Counting pairs by their shells: a lower bound on the ground-state energy of Pd³⁰⁺

In Pd³⁰⁺, 16 electrons move around a fixed nucleus of charge Z = 46. In atomic units their nonrelativistic Hamiltonian is H = Σ h_i + Σ 1/r_ij, with h = −½∇² − Z/r and the second sum over the 120 pairs. We bound the ground-state energy E in the continuum, by reducing H to a function of how many electrons are in each hydrogenic shell. Working is shown rounded, but the final bounds have been verified in exact and interval arithmetic. Bounds on E are rounded outwards, and the windows between them come from the printed numbers. Some other working uses unrounded values, so its last digits may not match, and a number printed as zero may only be small.

The shells K, L, M, N, O, … of h have n = 1, 2, 3, 4, 5, …, levels −1058/n², and room for 2n² electrons. An electron in the continuum has h ≥ 0, so it does no better than one in a high shell. Without any repulsion the lowest occupation is K²L⁸M⁶, with the energy −1058(2 + 8/4 + 6/9) = −4937.3. From above, the hydrogenic state 1s² 2s² 2p⁶ 3s² 3p⁴ ³P adds a repulsion of 700.5. Its orbitals do better with the separate charges 45.6 for 1s, 43.9 for 2s, 42 for 2p, 41 for 3s and 38.9 for 3p, made orthogonal in order of n, and give E ≤ −4275.4.

A constant repulsion for each type of pair
Name a pair's type A by its two shells, and let Π_A project on the antisymmetric pair states of that type. Let r_A be the largest eigenvalue of r₁₂ within A, and c_AB the norm of its block between A and B. If a state has parts a and b of those types, then with any positive weights y, 2|a||b| ≤ (y_B/y_A)|a|² + (y_A/y_B)|b|². So on any chosen set of types, the matrix of r₁₂ is at most Σ d_A Π_A, with d_A = r_A + Σ c_AB y_B/y_A summed over the other chosen types. Bazley's inequality says that 1/r₁₂ is at least the inverse of that matrix. So 1/r₁₂ ≥ Σ Π_A/d_A, and pairs of the other types keep no repulsion. Then E is at least the lowest energy of any occupation of the shells. Electrons beyond the shells of those types do best to fill the next shells in order, so we consider only occupations in which they do. Each type that we add raises the d of the others.

We quote r and c for Z = 1, rounded up, so that a pair's repulsion is Z/d. Roughly, r² is the sum of the two shells' mean square radii, and the root mean square radius of an s orbital is n√((5n² + 1)/2), or 1.73 for K, 6.48 for L, 14.4 for M and 25.5 for N. If only one occupation mattered, with p_A pairs of type A, the best y_A would be proportional to √p_A/d_A. For each try we optimize the weights against all occupations, to two digits and between 0.000001 and 1.

To choose which types to try at each step, we take the four lowest occupations, less any that lie above the lowest by more than 3% of the window between our two bounds. We rank the types that keep no repulsion in them by their total number of pairs divided by √(n⁴ + n′⁴), a rough measure of r for the shells n and n′. We try adding each of the top three, and the top two together, as far as there are that many. We stop when nothing is left to try, or when every try gains under 0.6% of the window (1.2% if it adds two types).

Start
Take the types within the shells up to L.
type | r | c to the types above | y
KK | 2.19 | – | 0.44
KL | 6.27 | 0.64 | 1
LL | 9.71 | 0.25, 0.88 | 0.9
The lowest occupation is K²L⁸M⁶, at −4937.3 + 46(1/4.16 + 16/7.34 + 28/10.81) = −4706.9. Next come K²L⁷M⁷ at −4602.3 and K²L⁶M⁸ at −4493.4. In K²L⁸M⁶ the couplings cost most for KL, whose d is 6.27 + (0.64·0.44 + 0.88·0.9)/1 = 7.34.

Step 1
In K²L⁸M⁶, the pairs that keep no repulsion are 12 KM, 48 LM and 15 MM.

When both of a type's shells are full, each of its pair states is occupied exactly once, so the mean eigenvalue of r₁₂ can replace the largest. That follows from keeping the block of r₁₂ as a matrix and using the convexity of 1/x. The means are 5.55 for KL and 7.72 for LL.

Some couplings are forbidden by the Pauli principle. In K²L⁸M⁶, a pair of type KL can't become LL. A pair's set of types may depend on the other electrons' shells, since those commute with everything that acts on the pair. So we can leave out any type for which they leave no room, and its coupling with it. An outer type then pays nothing for its coupling to a full inner shell, so the weights should fall steeply outwards, until an occupation with an inner hole comes down level with the lowest.
try | r | lowest occupations, within 0.7 | gain
add KM | 13.62 | K²L⁸M⁶ | 17.1
add LM | 16.81 | K²L⁸M⁶ | 84.3
add MM | 23.32 | K²L⁸M⁶ | 19.8
add KM and LM | 13.62 and 16.81 | K²L⁸M⁶ | 98.7
use the means | – | K²L⁸M⁶ | 38.2
drop the forbidden couplings | – | K²L⁸M⁶ | 40.6
Going by the gain for each type added, we add LM. Of the chosen types, it couples most to LL (c = 2.49) and KL (c = 0.42). The weights become 0.43 for KK, 1 for KL, 0.76 for LL and 0.63 for LM. The lowest occupation is K²L⁸M⁶, at −4937.3 + 46(1/4.35 + 16/7.48 + 28/13.07 + 48/20.59) = −4622.6. Next come K²L⁸M⁵N at −4589.0 and K²L⁸M⁴N² at −4555.5.

Step 2
In K²L⁸M⁶, the pairs that keep no repulsion are 12 KM and 15 MM.
try | r | lowest occupations, within 0.7 | gain
add KM | 13.62 | K²L⁸M⁶ | 14.4
add MM | 23.32 | K²L⁸M⁶ | 11.0
add KM and MM | 13.62 and 23.32 | K²L⁸M⁶ | 25.1
use the means | – | K²L⁸M⁶ | 29.3
drop the forbidden couplings | – | K²L⁸M⁶ and K²L⁷M⁷ | 86.0
So we drop the forbidden couplings. The weights become 1 for KK, 0.13 for KL, 0.000021 for LL and 0.000001 for LM. The lowest occupation is K²L⁸M⁶, at −4937.3 + 46(1/2.19 + 16/6.27 + 28/9.83 + 48/16.81) = −4536.5. Next come K²L⁷M⁷ at −4536.5 and K²L⁸M⁵N at −4507.0.

Step 3
In K²L⁸M⁶, the pairs that keep no repulsion are 12 KM and 15 MM.
try | r | lowest occupations, within 0.7 | gain
add KM | 13.62 | K²L⁸M⁶ and K²L⁷M⁷ | 36.8
add MM | 23.32 | K²L⁸M⁶ and K²L⁷M⁷ | 27.3
add KM and MM | 13.62 and 23.32 | K²L⁸M⁶ and K²L⁷M⁷ | 62.8
use the means | – | K²L⁷M⁷ and K²L⁸M⁶ | 40.9
Going by the gain for each type added, we use the means. The weights become 1 for KK, 0.0036 for KL, 0.0000051 for LL and 0.000001 for LM. The lowest occupation is K²L⁷M⁷, at −4790.4 + 46(1/2.19 + 14/6.27 + 21/10.20 + 49/29.51) = −4495.6. Next come K²L⁸M⁶ at −4495.5 and K²L⁸M⁵N at −4465.9. In K²L⁷M⁷ the couplings cost most for LM, whose d is 16.81 + (2.49·0.0000051)/0.000001 = 29.51.

Step 4
In K²L⁷M⁷, the pairs that keep no repulsion are 14 KM and 21 MM.
try | r | lowest occupations, within 0.7 | gain
add KM | 13.62 | K²L⁷M⁷ and K²L⁸M⁶ | 30.5
add MM | 23.32 | K²L⁸M⁶ and K²L⁷M⁷ | 24.7
add KM and MM | 13.62 and 23.32 | K²L⁸M⁶ and K²L⁷M⁷ | 54.3
Going by the gain for each type added, we add KM. Of the chosen types, it couples most to KL (c = 1.82) and LM (c = 0.71). The weights become 1 for KK, 0.0032 for KL, 0.0000033 for LL, 0.0004 for KM and 0.000001 for LM. The lowest occupation is K²L⁷M⁷, at −4790.4 + 46(1/2.19 + 14/6.50 + 21/10.46 + 14/28.18 + 49/25.03) = −4465.1. Next come K²L⁸M⁶ at −4465.1 and K²L⁸M⁵N at −4442.3.

Step 5
In K²L⁷M⁷, the pairs that keep no repulsion are 21 MM.
try | r | lowest occupations, within 0.7 | gain
add MM | 23.32 | K²L⁸M⁶ and K²L⁷M⁷ | 23.8
So we add MM. Of the chosen types, it couples most to LM (c = 2.76) and LL (c = 1.26). The weights become 1 for KK, 0.0075 for KL, 0.000017 for LL, 0.001 for KM, 0.0000052 for LM and 0.000001 for MM. The lowest occupation is K²L⁸M⁶, at −4937.3 + 46(1/2.19 + 16/5.79 + 28/8.56 + 12/13.62 + 48/17.34 + 15/23.32) = −4441.3. Next come K²L⁷M⁷ at −4441.3 and K²L⁸M⁵N at −4427.7.

The proof
These are the types that we have chosen.
type | r | c to the types above | y
KK | 2.19 | – | 1
KL | 6.27 | 0.64 | 0.0075
LL | 9.71 | 0.25, 0.88 | 0.000017
KM | 13.62 | 0.27, 1.82, 0.41 | 0.001
LM | 16.81 | 0.16, 0.42, 2.49, 0.71 | 0.0000052
MM | 23.32 | 0.05, 0.16, 1.26, 0.40, 2.76 | 0.000001
There are finitely many occupations to compare, and K²L⁸M⁶ is the lowest of them all. So −4441.3 ≤ E ≤ −4275.4, a window of 165.9.

Where the repulsion went
The hydrogenic state's repulsion is 700.5. Replacing ⟨1/r₁₂⟩ by 1/⟨r₁₂⟩ in each of its pair states leaves 561.7. Using one distance for each type leaves 521.9. Paying for the couplings leaves 496.0.

A second case, with the same method and notation
In Pd²⁷⁺, 19 electrons move around a fixed nucleus of charge Z = 46. In atomic units their nonrelativistic Hamiltonian is H = Σ h_i + Σ 1/r_ij, with h = −½∇² − Z/r and the second sum over the 171 pairs. We bound the ground-state energy E in the continuum, by reducing H to a function of how many electrons are in each hydrogenic shell.

The shells K, L, M, N, O, … of h have n = 1, 2, 3, 4, 5, …, levels −1058/n², and room for 2n² electrons. Without any repulsion the lowest occupation is K²L⁸M⁹, with the energy −1058(2 + 8/4 + 9/9) = −5290.0. From above, the hydrogenic state 1s² 2s² 2p⁶ 3s² 3p⁶ 3d ²D adds a repulsion of 901.7. Its orbitals do better with the separate charges 45.6 for 1s, 43.8 for 2s, 42.1 for 2p, 40.6 for 3s, 38.2 for 3p and 35 for 3d, made orthogonal in order of n, and give E ≤ −4449.1.

We quote r and c for Z = 1, rounded up, so that a pair's repulsion is Z/d. Roughly, r² is the sum of the two shells' mean square radii, and the root mean square radius of an s orbital is n√((5n² + 1)/2), or 1.73 for K, 6.48 for L, 14.4 for M and 25.5 for N.

Start
Take the types that occur in K²L⁸M⁹.
type | r | c to the types above | y
KK | 2.19 | – | 0.46
KL | 6.27 | 0.64 | 1
LL | 9.71 | 0.25, 0.88 | 0.76
KM | 13.62 | 0.27, 1.82, 0.41 | 0.44
LM | 16.81 | 0.16, 0.42, 2.49, 0.71 | 0.84
MM | 23.32 | 0.05, 0.16, 1.26, 0.40, 2.76 | 0.39
The lowest occupation is K²L⁸M⁹, at −5290.0 + 46(1/4.59 + 16/8.45 + 28/14.66 + 18/20.46 + 72/21.30 + 36/32.64) = −4858.3. Next come K²L⁸M⁸N at −4839.9 and K²L⁸M⁷N² at −4820.1. In K²L⁸M⁹ the couplings cost most for LL, whose d is 9.71 + (0.25·0.46 + 0.88·1 + 0.41·0.44 + 2.49·0.84 + 1.26·0.39)/0.76 = 14.66.

Step 1
When both of a type's shells are full, each of its pair states is occupied exactly once, so the mean eigenvalue of r₁₂ can replace the largest. The means are 5.55 for KL and 7.72 for LL.

Some couplings are forbidden by the Pauli principle. In K²L⁸M⁹, a pair of type MM can't become LM.
try | r | lowest occupations, within 0.9 | gain
use the means | – | K²L⁸M⁹ | 23.3
drop the forbidden couplings | – | K²L⁸M⁹ and K²L⁷M¹⁰ | 145.9
So we drop the forbidden couplings. The weights become 1 for KK, 0.0076 for KL, 0.000016 for LL, 0.0011 for KM, 0.0000057 for LM and 0.000001 for MM. The lowest occupation is K²L⁸M⁹, at −5290.0 + 46(1/2.19 + 16/6.53 + 28/10.68 + 18/13.62 + 72/17.29 + 36/23.32) = −4712.4. Next come K²L⁷M¹⁰ at −4712.4 and K²L⁸M⁸N at −4704.8. In K²L⁸M⁹ the couplings cost most for LL, whose d is 9.71 + (2.49·0.0000057 + 1.26·0.000001)/0.000016 = 10.68.

Step 2
In K²L⁸M⁸N, the pairs that keep no repulsion are 2 KN, 8 LN and 8 MN.
try | r | lowest occupations, within 0.9 | gain
add KN | 24.07 | K²L⁸M⁹ and K²L⁷M¹⁰ | 0.0
add LN | 26.99 | K²L⁸M⁹ and K²L⁷M¹⁰ | −0.3
add MN | 33.43 | K²L⁸M⁹ and K²L⁷M¹⁰ | −0.4
add LN and MN | 26.99 and 33.43 | K²L⁸M⁹ and K²L⁷M¹⁰ | −0.5
use the means | – | K²L⁷M¹⁰ and K²L⁸M⁹ | 24.4
A negative gain comes only from our limits on the weights, since a new type with y → 0 would cost nothing. So we use the means. The weights become 1 for KK, 0.0045 for KL, 0.0000062 for LL, 0.0012 for KM, 0.0000032 for LM and 0.000001 for MM. The lowest occupation is K²L⁷M¹⁰, at −5143.1 + 46(1/2.19 + 14/6.76 + 21/11.20 + 20/20.45 + 70/22.50 + 45/32.15) = −4688.0. Next come K²L⁸M⁹ at −4688.0 and K²L⁸M⁸N at −4679.9. In K²L⁷M¹⁰ the couplings cost most for LM, whose d is 16.81 + (2.49·0.0000062 + 2.76·0.000001)/0.0000032 = 22.50.

The proof
These are the types that we have chosen.
type | r | c to the types above | y
KK | 2.19 | – | 1
KL | 6.27 | 0.64 | 0.0045
LL | 9.71 | 0.25, 0.88 | 0.0000062
KM | 13.62 | 0.27, 1.82, 0.41 | 0.0012
LM | 16.81 | 0.16, 0.42, 2.49, 0.71 | 0.0000032
MM | 23.32 | 0.05, 0.16, 1.26, 0.40, 2.76 | 0.000001
There are finitely many occupations to compare, and K²L⁷M¹⁰ is the lowest of them all. So −4688.1 ≤ E ≤ −4449.1, a window of 239.0.

Where the repulsion went
The hydrogenic state's repulsion is 901.7. Replacing ⟨1/r₁₂⟩ by 1/⟨r₁₂⟩ in each of its pair states leaves 725.1. Using one distance for each type leaves 649.3. Paying for the couplings leaves 602.0.

A third case, with the same method and notation
In Pd²⁶⁺, 20 electrons move around a fixed nucleus of charge Z = 46. In atomic units their nonrelativistic Hamiltonian is H = Σ h_i + Σ 1/r_ij, with h = −½∇² − Z/r and the second sum over the 190 pairs. We bound the ground-state energy E in the continuum, by reducing H to a function of how many electrons are in each hydrogenic shell.

The shells K, L, M, N, O, … of h have n = 1, 2, 3, 4, 5, …, levels −1058/n², and room for 2n² electrons. Without any repulsion the lowest occupation is K²L⁸M¹⁰, with the energy −1058(2 + 8/4 + 10/9) = −5407.6. From above, the hydrogenic state 1s² 2s² 2p⁶ 3s² 3p⁶ 3d² ³F adds a repulsion of 980.0. Its orbitals do better with the separate charges 45.6 for 1s, 43.8 for 2s, 42.1 for 2p, 40.4 for 3s, 38 for 3p and 34.6 for 3d, made orthogonal in order of n, and give E ≤ −4498.6.

Start
Take the types that occur in K²L⁸M¹⁰.
type | r | c to the types above | y
KK | 2.19 | – | 0.46
KL | 6.27 | 0.64 | 1
LL | 9.71 | 0.25, 0.88 | 0.75
KM | 13.62 | 0.27, 1.82, 0.41 | 0.48
LM | 16.81 | 0.16, 0.42, 2.49, 0.71 | 0.9
MM | 23.32 | 0.05, 0.16, 1.26, 0.40, 2.76 | 0.45
The lowest occupation is K²L⁸M¹⁰, at −5407.6 + 46(1/4.63 + 16/8.55 + 28/15.04 + 20/20.02 + 80/21.19 + 45/31.77) = −4941.1. Next come K²L⁸M⁹N at −4924.7 and K²L⁸M⁸N² at −4906.8. In K²L⁸M¹⁰ the couplings cost most for LL, whose d is 9.71 + (0.25·0.46 + 0.88·1 + 0.41·0.48 + 2.49·0.9 + 1.26·0.45)/0.75 = 15.04.

Step 1
When both of a type's shells are full, each of its pair states is occupied exactly once, so the mean eigenvalue of r₁₂ can replace the largest. The means are 5.55 for KL and 7.72 for LL.

Some couplings are forbidden by the Pauli principle. In K²L⁸M¹⁰, a pair of type MM can't become LM.
try | r | lowest occupations, within 1 | gain
use the means | – | K²L⁸M¹⁰ | 22.3
drop the forbidden couplings | – | K²L⁸M¹⁰ and K²L⁷M¹¹ | 152.4
So we drop the forbidden couplings. The weights become 1 for KK, 0.0067 for KL, 0.000011 for LL, 0.0012 for KM, 0.0000046 for LM and 0.000001 for MM. The lowest occupation is K²L⁸M¹⁰, at −5407.6 + 46(1/2.19 + 16/6.60 + 28/10.87 + 20/13.62 + 80/17.41 + 45/23.32) = −4788.8. Next come K²L⁷M¹¹ at −4788.7 and K²L⁸M⁹N at −4783.0. In K²L⁸M¹⁰ the couplings cost most for LL, whose d is 9.71 + (2.49·0.0000046 + 1.26·0.000001)/0.000011 = 10.87.

Step 2
In K²L⁸M⁹N, the pairs that keep no repulsion are 2 KN, 8 LN and 9 MN.
try | r | lowest occupations, within 1 | gain
add KN | 24.07 | K²L⁷M¹¹ and K²L⁸M¹⁰ | 0.0
add LN | 26.99 | K²L⁸M¹⁰ and K²L⁷M¹¹ | −0.4
add MN | 33.43 | K²L⁸M¹⁰ and K²L⁷M¹¹ | −0.5
add LN and MN | 26.99 and 33.43 | K²L⁸M¹⁰ and K²L⁷M¹¹ | −0.6
use the means | – | K²L⁷M¹¹ and K²L⁸M¹⁰ | 21.9
A negative gain comes only from our limits on the weights, since a new type with y → 0 would cost nothing. So we use the means. The weights become 1 for KK, 0.004 for KL, 0.0000047 for LL, 0.0012 for KM, 0.0000028 for LM and 0.000001 for MM. The lowest occupation is K²L⁷M¹¹, at −5260.6 + 46(1/2.19 + 14/6.82 + 21/11.46 + 22/19.69 + 77/21.98 + 55/31.05) = −4766.8. Next come K²L⁸M¹⁰ at −4766.7 and K²L⁸M⁹N at −4760.5. In K²L⁷M¹¹ the couplings cost most for LM, whose d is 16.81 + (2.49·0.0000047 + 2.76·0.000001)/0.0000028 = 21.98.

Step 3
In K²L⁸M⁹N, the pairs that keep no repulsion are 2 KN, 8 LN and 9 MN.
try | r | lowest occupations, within 1 | gain
add KN | 24.07 | K²L⁷M¹¹ and K²L⁸M¹⁰ | 0.0
add LN | 26.99 | K²L⁷M¹¹ and K²L⁸M¹⁰ | −0.6
add MN | 33.43 | K²L⁷M¹¹ and K²L⁸M¹⁰ | −0.6
add LN and MN | 26.99 and 33.43 | K²L⁸M¹⁰ and K²L⁷M¹¹ | −0.7
Nothing here helps, so we stop.

The proof
These are the types that we have chosen.
type | r | c to the types above | y
KK | 2.19 | – | 1
KL | 6.27 | 0.64 | 0.004
LL | 9.71 | 0.25, 0.88 | 0.0000047
KM | 13.62 | 0.27, 1.82, 0.41 | 0.0012
LM | 16.81 | 0.16, 0.42, 2.49, 0.71 | 0.0000028
MM | 23.32 | 0.05, 0.16, 1.26, 0.40, 2.76 | 0.000001
There are finitely many occupations to compare, and K²L⁷M¹¹ is the lowest of them all. So −4766.9 ≤ E ≤ −4498.6, a window of 268.3.

Where the repulsion went
The hydrogenic state's repulsion is 980.0. Replacing ⟨1/r₁₂⟩ by 1/⟨r₁₂⟩ in each of its pair states leaves 790.2. Using one distance for each type leaves 695.7. Paying for the couplings leaves 640.8.

A fourth case, with the same method and notation
In Rh²⁰⁺, 25 electrons move around a fixed nucleus of charge Z = 45. In atomic units their nonrelativistic Hamiltonian is H = Σ h_i + Σ 1/r_ij, with h = −½∇² − Z/r and the second sum over the 300 pairs. We bound the ground-state energy E in the continuum, by reducing H to a function of how many electrons are in each hydrogenic shell.

The shells K, L, M, N, O, … of h have n = 1, 2, 3, 4, 5, …, levels −1012.5/n², and room for 2n² electrons. Without any repulsion the lowest occupation is K²L⁸M¹⁵, with the energy −1012.5(2 + 8/4 + 15/9) = −5738. From above, the hydrogenic state 1s² 2s² 2p⁶ 3s² 3p⁶ 3d⁷ ⁴F adds a repulsion of 1399. Its orbitals do better with the separate charges 44.6 for 1s, 42.7 for 2s, 40.9 for 2p, 38.7 for 3s, 35.9 for 3p and 31.4 for 3d, made orthogonal in order of n, and give E ≤ −4478.

Start
Take the types that occur in K²L⁸M¹⁵.
type | r | c to the types above | y
KK | 2.19 | – | 0.4
KL | 6.27 | 0.64 | 0.85
LL | 9.71 | 0.25, 0.88 | 0.59
KM | 13.62 | 0.27, 1.82, 0.41 | 0.56
LM | 16.81 | 0.16, 0.42, 2.49, 0.71 | 1
MM | 23.32 | 0.05, 0.16, 1.26, 0.40, 2.76 | 0.67
The lowest occupation is K²L⁸M¹⁵, at −5738 + 45(1/4.78 + 16/9.00 + 28/17.19 + 30/18.75 + 120/20.95 + 105/29.12) = −5083. Next come K²L⁸M¹⁴N at −5077 and K²L⁸M¹³N² at −5070. In K²L⁸M¹⁵ the couplings cost most for LM, whose d is 16.81 + (0.16·0.4 + 0.42·0.85 + 2.49·0.59 + 0.71·0.56 + 2.76·0.67)/1 = 20.95.

Step 1
In K²L⁸M¹⁴N, the pairs that keep no repulsion are 2 KN, 8 LN and 14 MN.

When both of a type's shells are full, each of its pair states is occupied exactly once, so the mean eigenvalue of r₁₂ can replace the largest. The means are 5.55 for KL and 7.72 for LL.

Some couplings are forbidden by the Pauli principle. In K²L⁸M¹⁵, a pair of type MM can't become LM.
try | r | lowest occupations, within 1 | gain
add KN | 24.07 | K²L⁸M¹⁵ | 0
add LN | 26.99 | K²L⁸M¹⁵ | 0
add MN | 33.43 | K²L⁸M¹⁵ | 0
add LN and MN | 26.99 and 33.43 | K²L⁸M¹⁵ | 0
use the means | – | K²L⁸M¹⁵ | 18
drop the forbidden couplings | – | K²L⁸M¹²N³, K²L⁷M¹⁶ and K²L⁸M¹³N² | 170
So we drop the forbidden couplings. The weights become 1 for KK, 0.0035 for KL, 0.0000033 for LL, 0.0013 for KM, 0.0000023 for LM and 0.000001 for MM. The lowest occupation is K²L⁸M¹²N³, at −5590 + 45(1/2.19 + 16/6.95 + 28/11.83 + 24/13.62 + 96/18.01 + 66/23.32) = −4913. Next come K²L⁷M¹⁶ at −4912 and K²L⁸M¹³N² at −4912. In K²L⁸M¹²N³ the couplings cost most for LL, whose d is 9.71 + (2.49·0.0000023 + 1.26·0.000001)/0.0000033 = 11.83.

Step 2
In K²L⁸M¹²N³, the pairs that keep no repulsion are 6 KN, 24 LN, 36 MN and 3 NN.
try | r | lowest occupations, within 1 | gain
add KN | 24.07 | K²L⁸M¹²N³, K²L⁷M¹⁶ and K²L⁸M¹³N² | 0
add LN | 26.99 | K²L⁸M¹³N², K²L⁷M¹⁶ and K²L⁸M¹⁴N | 0
add MN | 33.43 | K²L⁷M¹⁶, K²L⁸M¹⁴N and K²L⁸M¹³N² | 2
add LN and MN | 26.99 and 33.43 | K²L⁸M¹³N², K²L⁸M¹⁴N and K²L⁷M¹⁶ | 1
use the means | – | K²L⁷M¹⁶, K²L⁸M¹²N³ and K²L⁸M¹³N² | 13
So we use the means. The weights become 1 for KK, 0.0026 for KL, 0.0000019 for LL, 0.0014 for KM, 0.0000017 for LM and 0.000001 for MM. The lowest occupation is K²L⁷M¹⁶, at −5597 + 45(1/2.19 + 14/7.25 + 21/12.60 + 32/17.00 + 112/21.22 + 120/28.01) = −4899. Next come K²L⁸M¹²N³ at −4899 and K²L⁸M¹³N² at −4899. In K²L⁷M¹⁶ the couplings cost most for LM, whose d is 16.81 + (2.49·0.0000019 + 2.76·0.000001)/0.0000017 = 21.22.

Step 3
In K²L⁸M¹²N³, the pairs that keep no repulsion are 6 KN, 24 LN, 36 MN and 3 NN.
try | r | lowest occupations, within 1 | gain
add KN | 24.07 | K²L⁷M¹⁶, K²L⁸M¹²N³ and K²L⁸M¹³N² | 0
add LN | 26.99 | K²L⁷M¹⁶, K²L⁸M¹³N² and K²L⁸M¹²N³ | 0
add MN | 33.43 | K²L⁷M¹⁶, K²L⁸M¹³N² and K²L⁸M¹⁴N | 0
add LN and MN | 26.99 and 33.43 | K²L⁷M¹⁶, K²L⁸M¹³N² and K²L⁸M¹⁴N | 0
The gain is small, so we stop.

The proof
These are the types that we have chosen.
type | r | c to the types above | y
KK | 2.19 | – | 1
KL | 6.27 | 0.64 | 0.0026
LL | 9.71 | 0.25, 0.88 | 0.0000019
KM | 13.62 | 0.27, 1.82, 0.41 | 0.0014
LM | 16.81 | 0.16, 0.42, 2.49, 0.71 | 0.0000017
MM | 23.32 | 0.05, 0.16, 1.26, 0.40, 2.76 | 0.000001
There are finitely many occupations to compare, and K²L⁷M¹⁶ is the lowest of them all. So −4900 ≤ E ≤ −4478, a window of 422.

Where the repulsion went
The hydrogenic state's repulsion is 1399. Replacing ⟨1/r₁₂⟩ by 1/⟨r₁₂⟩ in each of its pair states leaves 1137. Using one distance for each type leaves 936. Paying for the couplings leaves 844. The occupation K²L⁷M¹⁶ then lies another 6 below K²L⁸M¹⁵.